Klein–Gordon levels of a spinless particle in a Coulomb potential with a Gaussian well, from both sides

In the continuum in two dimensions (ħ = c = 1, unit mass), (E − V)²ψ = (1 − ∇²)ψ with V = −0.2/r − 0.3e^(−0.05r²). The less singular solution is taken at r = 0. Bound the lowest positive E for |m| = 1, |m| = 2 and |m| = 3. Errors are relative to the binding energy 1 − E.

Bounds are rounded outwards (lower ones down, upper ones up). Errors come from the printed numbers.

In each sector, and for any φ(r), completing a square gives 1 − ∇² ≥ M = 1 + φ′ + (2|m| + 1)φ/r − φ². A solution needs (E − V)² ≥ M somewhere, and V ≤ 0, so E ≥ inf L with L = V + √M. From above, a trial energy E < 1 is at or above the level once ⟨(E − V)²⟩ ≥ 1 + ⟨p²⟩ in some state, so any reduced radial function u gives E ≤ ⟨V⟩ + √(1 + ⟨p²⟩ − ⟨V²⟩ + ⟨V⟩²). From a simple start, and with coefficients from convex optimization, each step adds the term that does best and can be rounded and proved in interval arithmetic, with near ties going to the shorter formula. A few of the others, picked by rank, are compared with it, using unrounded and uncertified optima. The tables give L at a few radii, the lower bound's error, and the time to round and prove it. Errors are measured from the middle of a validated node count's interval.

Take |m| = 1.
1. With φ = 0.03/r + 0.5, M = 0.0591/r² + 1.47/r + 0.75 and L ≥ 0.858, tightest at r ≈ 2.9.
2. Adding r e^(−0.2r) removes 71% of the error. That gain would be 99.8% as large with r/(25 + r²) and 15% with r/√(25 + r²). With φ = 0.2/r − 0.18 + 0.36r e^(−0.2r), M = 0.36/r² − 0.468/r + 0.9676 + 1.296e^(−0.2r) + 0.0576r e^(−0.2r) − 0.1296r²e^(−0.4r) and L ≥ 0.8825, tightest at r ≈ 3.7.
3. Adding r e^(−0.5r) removes 95% of the error. That gain would be 93% as large with r/(100 + r²) and 49% with 1/(1 + r). With φ = 0.0203/r + 0.204 + 0.244r e^(−0.2r) − 0.1943r e^(−0.5r), φ′ + 3φ/r = 0.0406/r² + 0.612/r + 0.0488(20 − r)e^(−0.2r) + 0.09715(r − 8)e^(−0.5r) and L ≥ 0.89201, tightest at r ≈ 1.8 and 4.2.
4. Adding r/√(1 + r²) removes 64% of the error. That gain would be 96% as large with 1/(0.5 + r) and 72% with r/(100 + r²). With φ = 0.023/r + 0.156 + 0.238r e^(−0.2r) − 0.1967r e^(−0.5r) + 0.06063r/√(1 + r²), φ′ + 3φ/r = 0.046/r² + 0.468/r + 0.0476(20 − r)e^(−0.2r) + 0.09835(r − 8)e^(−0.5r) + 0.06063(4 + 3r²)/(1 + r²)^(3/2) and L ≥ 0.89232, tightest at r ≈ 1.5, 3.6 and 6.0.
A node count gives 0.892495 < E < 0.892496.
step | L(0.9) | L(2) | L(3.4) | L(5.2) | L(9) | error | time
1 | 1.057 | 0.879 | 0.863 | 0.901 | 0.929 | 32% | 40 ms
2 | 0.8842 | 0.8940 | 0.8830 | 0.8924 | 0.9385 | 9.3% | 80 ms
3 | 0.89672 | 0.89207 | 0.89207 | 0.89205 | 0.89776 | 0.45% | 0.2 s
4 | 0.89254 | 0.89238 | 0.89233 | 0.89236 | 0.89685 | 0.16% | 0.3 s
u = r^(3/2) e^(−0.5r) has ⟨p²⟩ = 1/4 = 0.25, ⟨V⟩ ≈ −0.21563 and ⟨V²⟩ ≈ 0.06122, so the root is about 1.11143 and E ≤ 0.8958 (3.1%). u = r^(3/2) e^(−0.638√(r² + 6.25)) has ⟨p²⟩ ≈ 0.256461, ⟨V⟩ ≈ −0.223078 and ⟨V²⟩ ≈ 0.061491, so the root is about 1.115676 and E ≤ 0.89260 (0.097%). The Schrödinger level, near 0.9043 with its rest mass, is too high by about 11%.

Take |m| = 2.
1. With φ = 0.12/r − 0.09 + 5.3r/(25 + r²), M = 0.4656/r² − 0.4284/r + 0.9919 + 30.528/(25 + r²) + 0.954r/(25 + r²) − 38.69r²/(25 + r²)² and L ≥ 0.98914, tightest at r ≈ 4.9 and 13.
2. Adding e^(−0.05r) removes 41% of the error. That gain would be 96% as large with r/√(400 + r²). With φ = 0.76/r + 0.04 + 8.34r/(25 + r²) − 0.722e^(−0.05r), M = 2.4624/r² + 0.1392/r + 0.9984 − 2.51256e^(−0.05r)/r + 0.09386e^(−0.05r) − 0.521284e^(−0.1r) + 37.3632/(25 + r²) − 0.6672r/(25 + r²) + 12.04296r e^(−0.05r)/(25 + r²) − 86.2356r²/(25 + r²)² and L ≥ 0.99035, tightest at r ≈ 5.2 and 13.
A node count gives 0.992084 < E < 0.992085.
step | L(2) | L(4.4) | L(7.8) | L(15) | L(30) | error | time
1 | 1.00662 | 0.98983 | 0.99324 | 0.98940 | 0.99403 | 37% | 80 ms
2 | 0.99182 | 0.99162 | 0.99286 | 0.99056 | 0.99197 | 22% | 0.2 s
u = r^(5/2) e^(−0.41r) has ⟨p²⟩ = 0.1681, ⟨V⟩ ≈ −0.084263 and ⟨V²⟩ ≈ 0.012755, so the root is about 1.078168 and E ≤ 0.99391 (23%).

Take |m| = 3.
1. With φ = 1.2/r + 0.043, M = 5.76/r² + 0.1978/r + 0.998151 and L ≥ 0.99818, tightest at r ≈ 57.
2. Adding r e^(−0.5r) removes 98% of the error. That gain would be 93% as large with r/(100 + r²). With φ = 0.04/r + 0.05682 + 0.66r e^(−0.5r), M = 0.2384/r² + 0.3931944/r + 0.9967714876 + 5.2272e^(−0.5r) − 0.4050024r e^(−0.5r) − 0.4356r²e^(−r) and L ≥ 0.9983605, tightest at r ≈ 16 and 65.
3. Adding r/√(2500 + r²) removes 78% of the error. That gain would be 97% as large with r/(4 + r²). With φ = 0.095/r + 0.05252 + 0.637r e^(−0.5r) + 0.00423r/√(2500 + r²), φ′ + 7φ/r = 0.57/r² + 0.36764/r + 0.3185(16 − r)e^(−0.5r) + 0.00423(20000 + 7r²)/(2500 + r²)^(3/2) and L ≥ 0.99836376, tightest at r ≈ 17, 45 and 88.
A node count gives 0.998364663 < E < 0.998364664.
step | L(30) | L(45) | L(67) | L(95) | L(100) | error | time
1 | 0.99889 | 0.99825 | 0.99821 | 0.99833 | 0.99835 | 11% | 50 ms
2 | 0.9983909 | 0.9983650 | 0.9983606 | 0.9983630 | 0.9983636 | 0.25% | 0.1 s
3 | 0.99837014 | 0.99836383 | 0.99836398 | 0.99836380 | 0.99836386 | 0.055% | 0.3 s
u = r^(7/2) e^(−0.057r) has ⟨p²⟩ = 0.003249, ⟨V⟩ ≈ −0.003257456 and ⟨V²⟩ ≈ 0.000012401, so the root is about 1.001622289 and E ≤ 0.99836484 (0.011%). u = r^3.47 e^(−0.0568r) has ⟨p²⟩ ≈ 0.003282307, ⟨V⟩ ≈ −0.003274122 and ⟨V²⟩ ≈ 0.000012549, so the root is about 1.001638896 and E ≤ 0.99836478 (0.0071%).

Without the node counts, the best bounds above put the steps from one of these levels to the next between 0.0977 and 0.1016, and between 0.0044 and 0.0081.